Two-sided bounds on the π ionization energies of 6-thioguanine

6-Thioguanine, C₅H₅N₅S, has the SMILES Nc1nc2[nH]cnc2c(=S)[nH]1, whose order numbers its heavy atoms. It is held planar, with these (y, z) in Å: N1 (0.41, −2.87), C2 (0.15, −1.53), N3 (1.15, −0.68), C4 (0.72, 0.60), N5 (1.51, 1.72), C6 (0.66, 2.81), N7 (−0.60, 2.47), C8 (−0.60, 1.09), C9 (−1.67, 0.17), S10 (−3.28, 0.41), N11 (−1.17, −1.16), H on N1 (1.38, −3.15), H on N1 (−0.31, −3.57). The other hydrogens lie on the outer bisectors, with N–H = 1.01 Å and C–H = 1.09 Å. Ĥ is the Coulomb Hamiltonian of 8 of its 14 valence π electrons (78 electrons in all are frozen) in 8 orbitals: π₄² π₅² π₆² π₇² of Hartree–Fock (RHF) in 6-31G, and the 4 virtual π combinations closest to the STO-3G space. Its rounded integrals define a finite-basis problem, not the continuum one. Energies are in eV, with totals counted from E(RHF) = −861.779 Eh. The Fock levels are π₄ −12.48 (37% on N1), π₅ −11.45 (34% on N5), π₆ −10.08 (29% on S10), π₇ −7.74 (41% on S10), π₈ 4.03 (39% on C9), π₉ 5.08 (40% on C2), π₁₀ 7.50 (34% on C6) and π₁₁ 10.60 (28% on C8). Percentages are uncertified weights of orbitals on atoms and, below, of vectors in excitations i → a of the RHF determinant (only the largest are listed).

ψ is the lowest of 1764 ¹A′ states (in Cs). Bound the vertical ionization energies I₁ ≤ I₂ ≤ …, counted within each symmetry, to ²A″ states of C₅H₅N₅S⁺ in the same orbitals, with trial spaces of up to n + 1 holes and n particles (1h, 2h1p, …) and sharp floors under higher levels. Bounds are rounded outwards. Widths are taken from the printed bounds; other table entries, intermediate steps and diagnostics use unrounded values.

As exceptions, the intervals for I + ε and comparisons between bounds come from the printed numbers. In the tables, the Ritz value θ₁ is an upper bound, and so is rounded up.

A converged Temple bound fixes ψ's energy at −1.3425. Counted from there, Ritz values θ_j are upper bounds on I_j. Let W be the Gram matrix of their residuals, with W₁₁ = σ₁². Let β_m be level m + 1, rounded down after an untimed diagonalization and proved by a Cholesky factorization, so that I_(m+1) ≥ β_m. If θ_m < β_m, the eigenvalues of the m×m matrix θ_j δ_jk − W_jk/√((β_m − θ_j)(β_m − θ_k)) are lower bounds on I₁ to I_m (Lehmann; Temple for m = 1).

²A″ has 2352 states, beginning with 89% π₇ hole, 80% π₆ hole, 84% π₅ hole and 80% π₄ hole, and β₁ = 9.49, β₂ = 10.80 and β₃ = 11.77. The bare π₇ hole has θ = 7.736 + 1.343, and 24% of its variance is from 2h1p terms; its largest part is 8.9% π₆ π₇ → π₈. At 3h2p, θ₁ = 7.541, θ₂ = 9.622, W₁₁ = 2.832, W₂₂ = 4.025 and |W₁₂| = 0.6231. Temple gives I₁ ≥ 7.541 − 2.832/(9.49 − 7.541) ≈ 6.08. For m = 2 the diagonal is 7.541 − 2.832/3.259 = 6.67 and 9.622 − 4.025/1.178 = 6.21, and the coupling 0.6231/√(3.259×1.178) = 0.318, so I₁ ≥ 6.04 and I₂ ≥ 6.83.
space | size | ms | θ₁ | σ₁ | I₁ ≥ (m = 1) | I₁ ≥ (m = 2) | I₁ ≥ (m = 3) | I₂ without β₁ | I₃ without β₂
1h | 4 | 10 | 9.08 | 5.47 | −63.75 | – | – | ≤ 11.43 | ≤ 12.79
2h1p | 68 | 11 | 8.44 | 4.80 | −13.38 | −73.00 | – | [−1.20, 10.53] | ≤ 11.98
3h2p | 412 | 19 | 7.55 | 1.68 | 6.08 | 6.04 | 6.32 | [6.84, 9.63] | [7.80, 10.93]
4h3p | 1176 | 170 | 7.49 | 0.992 | 6.99 | 7.18 | 7.25 | [9.01, 9.52] | [9.31, 10.84]
5h4p | 1940 | 670 | 7.462 | 0.216 | 7.438 | 7.447 | 7.450 | [9.458, 9.493] | [10.724, 10.803]
6h5p | 2284 | 1300 | 7.4605 | 0.0850 | 7.4568 | 7.4582 | 7.4587 | [9.4867, 9.4908] | [10.786, 10.801]
At 4h3p, m = 3 is 2.1 times as tight as Temple.

The best bounds, including those from β, compare with Koopmans' theorem (ε is the Fock level, as rounded) as follows, for the distinct tabulated levels enclosed to within 2 eV:
state | largest part | I | width/I | Koopmans' −ε | I + ε
1 ²A″ | 89% π₇ hole | [7.4587, 7.4605] | 0.024% | 7.74 | [−0.2813, −0.2795]
2 ²A″ | 80% π₆ hole | [9.49, 9.4908] | 0.0084% | 10.08 | [−0.5900, −0.5892]
3 ²A″ | 84% π₅ hole | [10.80, 10.801] | 0.0093% | 11.45 | [−0.650, −0.649]